Weighted clusters for a compass–Heisenberg-type model on the square-kagome lattice, K = (−1, −1), J = −0.2

Spins 1/2 with Pauli matrices σ = (X, Y, Z) sit on the infinite square-kagome lattice (corner-sharing triangles around squares and octagons). Its 2D cell has six sites (A1, A2, B1 to B4), and B3(0,1) is B3 shifted by (0,1) cells. Each cell's twelve bonds form two symmetry classes:
class 1, K₁ = −1: x-bonds A1–B2, A1–B3(0,1), A2–B1(1,0), A2–B4; y-bonds A1–B1, A1–B4(0,1), A2–B2, A2–B3(1,0) (making a connected net)
class 2, K₂ = −1: z-bonds B1–B2, B1–B3, B2–B4, B3–B4 (making squares)
H = Σ K σᵞᵢσᵞⱼ + J Σ σᵢ·σⱼ counts each bond once, with J = −0.2. Here γ is the bond's own axis. Bound the ground-state energy per site, e.

Bounds are rounded outwards (lower ones down, upper ones up). Unless stated otherwise, gaps and percentages come from the printed numbers.

Let k₁, k₂ be the means of ⟨σᵞσᵞ⟩ over each class and c₁, c₂ those of ⟨σ·σ⟩ over each class. Then e = −(4/3)k₁ − (2/3)k₂ − (4/15)c₁ − (2/15)c₂. A symmetry that permutes the bonds' axes permutes X, Y and Z with them, by a rotation that includes time reversal if the permutation is odd. One bond is diagonal in Bell states, with levels 1.6, 0.8, −1.2, −1.2. Term by term, e ≥ −2 × 1.2 = −2.4000.

Any state bounds e from above. These repeat a unit along the given cell vectors, perhaps with commuting or disjoint gates on top, so that interval arithmetic can evaluate them on the infinite lattice.
optimized unit | repeated by | e ≤
six unentangled spins | (1,0) (0,1) | −1.1592
six spins with 12 commuting gates exp(−iθSᶻSᶻ), one a bond, in local axes | (1,0) (0,1) | −1.2579
one 12-site cluster | (1,1) (1,−1) | −1.2499
one 12-site cluster joined by two 4-site gates | (1,1) (1,−1) | −1.2786

For Anderson's cluster bound, spread one cell's total couplings, −8 for k₁, −4 for k₂, −1.6 for c₁ and −0.8 for c₂, over the matching terms in a cluster, to make an operator W. Averaged over its symmetry copies, ⟨W⟩ = 6e in the ground state, so e ≥ λ/6 for its lowest eigenvalue λ. The weights can be tuned, and other terms added with weights that cancel over equivalent places, since neither changes that average. These are six of 47 clusters tried with tuned weights, each the best trade-off of bound and simplicity in its size range, except V, picked as a weaker contrast:
I, B1 with its four neighbours: B1, B2, B3, A1, A2(−1,0)
II, a triangle with four of its six neighbours: A1, B1, B2, B3, B4, A2, A2(−1,0)
III, a class-2 square with its four neighbours: B1, B2, B4, B3, A1, A2, A1(0,−1), A2(−1,0)
IV, a class-1 bond with its five neighbours and four further sites: A1, B2, B1, B4, A2, B4(0,1), B3(0,1), B3, A2(−1,0), A1(0,−1), B1(1,0)
V, A1 with its four neighbours and six further sites: A1, B1, B2, B3(0,1), B4(0,1), B3, B4, B1(0,1), B2(0,1), A1(0,1), A1(0,−1)
VI, A1 with its four neighbours and eight further sites: A1, B1, B2, B3(0,1), B4(0,1), B3, B4, B1(0,1), B2(0,1), A2, A2(−1,0), A2(0,1), A2(−1,1)

The table has certified lower bounds on e, with the number of free weights in brackets. The gap is from a row's best bound to the best trial state's energy, relative to that energy's magnitude, 1.2786.
cluster | sites | bonds by class | equal weights | tuned weights | added pair terms | added four-site terms | gap | seconds
I | 5 | 4+2 | −1.3993 | −1.3715 (2) | −1.3681 (5) | none free | 7.0% | <0.1
II | 7 | 6+4 | −1.3703 | −1.3393 (8) | −1.3340 (23) | not run | 4.3% | 0.3
III | 8 | 8+4 | −1.3329 | none free | none free | none free | 4.2% | <0.1
IV | 11 | 11+5 | −1.3840 | −1.3167 (28) | −1.3104 (140)* | not run | 2.5% | 48
V | 11 | 8+8 | −1.4357 | −1.4025 (6) | −1.3997 (15) | not run | 9.5% | 3
VI | 13 | 12+8 | −1.3533 | −1.3145 (8) | −1.3089 (23) | not run | 2.4% | 37
A * marks a search that stopped early. On VI, tuned weights close 52% of the gap from −1.3533 and added pair terms 7.5%. The 8 sites of III beat the 11 of V by 0.0668.

Number the sites of VI from 1 to 13. Each row's terms share its weight evenly.
for | terms | equal weight | mean in a ground state of that W | tuned weight
k₁ | 1–2, 1–3, 1–4, 1–5 | −8/3 | 0.459 | −4.5
k₁ | 2–11, 3–10, 4–13, 5–12 | −8/3 | 0.455 | −2.8
k₁ | 6–11, 7–10, 8–13, 9–12 | −8/3 | 0.538 | −0.7
k₂ | 2–3, 4–5 | −1 | 0.508 | −2.4
k₂ | 2–6, 3–7, 4–8, 5–9 | −2 | 0.567 | −1.7
k₂ | 6–7, 8–9 | −1 | 0.686 | 0.1
c₁ | 1–2, 1–3, 1–4, 1–5 | −8/15 | 0.784 | −1.1
c₁ | 2–11, 3–10, 4–13, 5–12 | −8/15 | 0.846 | −0.2
c₁ | 6–11, 7–10, 8–13, 9–12 | −8/15 | 0.785 | −0.3
c₂ | 2–3, 4–5 | −0.2 | 0.873 | −0.4
c₂ | 2–6, 3–7, 4–8, 5–9 | −0.4 | 0.739 | −0.5
c₂ | 6–7, 8–9 | −0.2 | 0.804 | 0.1
Equal weights let k₂ be 0.508 on 2–3 but 0.686 on the equivalent 6–7. Tuning gives these two terms the weights −1.2 and 0.050, and both means become 0.543 in a mixture of the tuned W's lowest states. With these rounded weights, interval Cholesky factorization proves W ≥ −7.8882, so e ≥ −1.3147. The table's −1.3145 comes from a separate certificate, with the weights tuned to seven decimals.

That optimum still tells apart operators that the lattice makes equivalent. Added terms equalize the sets (a), (b) and (c) in turn, each the best of up to four tried, using seven of the 15 further free weights.
set | added terms | mean just before its turn | weight
(a) | X₁X₇, X₁X₈, Y₁Y₆, Y₁Y₉ | 0.289 | −0.22
(a) | X₃X₁₁, X₄X₁₂, Y₂Y₁₀, Y₅Y₁₃ | 0.324 | 0.55
(a) | X₆X₁₀, X₉X₁₃, Y₇Y₁₁, Y₈Y₁₂ | 0.239 | −0.33
(b) | X₁X₆, X₁X₉, Y₁Y₇, Y₁Y₈ | 0.175 | −0.28
(b) | X₂X₁₀, X₅X₁₃, Y₃Y₁₁, Y₄Y₁₂ | 0.245 | 0.24
(b) | X₇X₁₁, X₈X₁₂, Y₆Y₁₀, Y₉Y₁₃ | 0.246 | 0.04
(c) | X₂X₃, X₄X₅, Y₂Y₃, Y₄Y₅ | 0.162 | −0.02
(c) | X₂X₆, X₅X₉, Y₃Y₇, Y₄Y₈ | 0.143 | −0.08
(c) | X₃X₇, X₄X₈, Y₂Y₆, Y₅Y₉ | 0.181 | 0.11
(c) | X₆X₇, X₈X₉, Y₆Y₇, Y₈Y₉ | 0.162 | −0.01
The twelve earlier weights are now −4.67, −2.51, −0.82, −2.23, −1.72, −0.05, −1.29, −0.44, 0.13, −0.72, −0.35, 0.27. With this rounding, W ≥ −7.8550, so e ≥ −1.3092, a gain of 0.0055. With unrounded weights, the three steps bring 57%, 38% and 5% of the gain. The table's −1.3089 comes from a separate certificate, with all 23 free weights tuned to seven decimals.

The best lower bound is the table's entry for VI with added pair terms, whose certificate isn't printed. So −1.3089 ≤ e ≤ −1.2786, which is 0.1194 to 0.1497 below the unentangled state's −1.1592. Diagonalizing 12 sites with periods (1,1) (1,−1) gives an uncertified −1.2967.
uncertified mean | optimum of cluster VI | best trial state | difference × coefficient in e
k₁ | 0.4733 | 0.4733 | 0.0000
k₂ | 0.5361 | 0.4813 | 0.0365
c₁ | 0.7669 | 0.7637 | 0.0009
c₂ | 0.8695 | 0.9225 | −0.0071
The last column adds up to 0.0303, which is cluster VI's gap.

Retuning cluster IV, without added terms, at other values of J gives these bounds, beside its uncertified means:
J | e ≥ | k₁ | k₂ | c₁ | c₂
−0.8 | −2.3920 | 0.43 | 0.46 | 0.94 | 0.96
−0.6 | −2.0173 | 0.44 | 0.48 | 0.91 | 0.94
−0.4 | −1.6553 | 0.46 | 0.50 | 0.87 | 0.91
0 | −1.0225 | 0.49 | 0.55 | 0.49 | 0.55
0.2 | −0.9235 | 0.48 | 0.50 | 0.11 | 0.09
0.6 | −1.0782 | 0.22 | 0.38 | −0.55 | −0.24
Used as a trial state at another J, the original ground state has energy e + ((4/3)c₁ + (2/3)c₂)(J + 0.2), which can't be below that row's bound. Since e ≤ −1.2786, J = 0 gives (4/3)c₁ + (2/3)c₂ ≥ (−1.0225 + 1.2786)/0.2 ≥ 1.280 and J = −0.6 gives (4/3)c₁ + (2/3)c₂ ≤ (−2.0173 + 1.2786)/(−0.4) ≤ 1.847.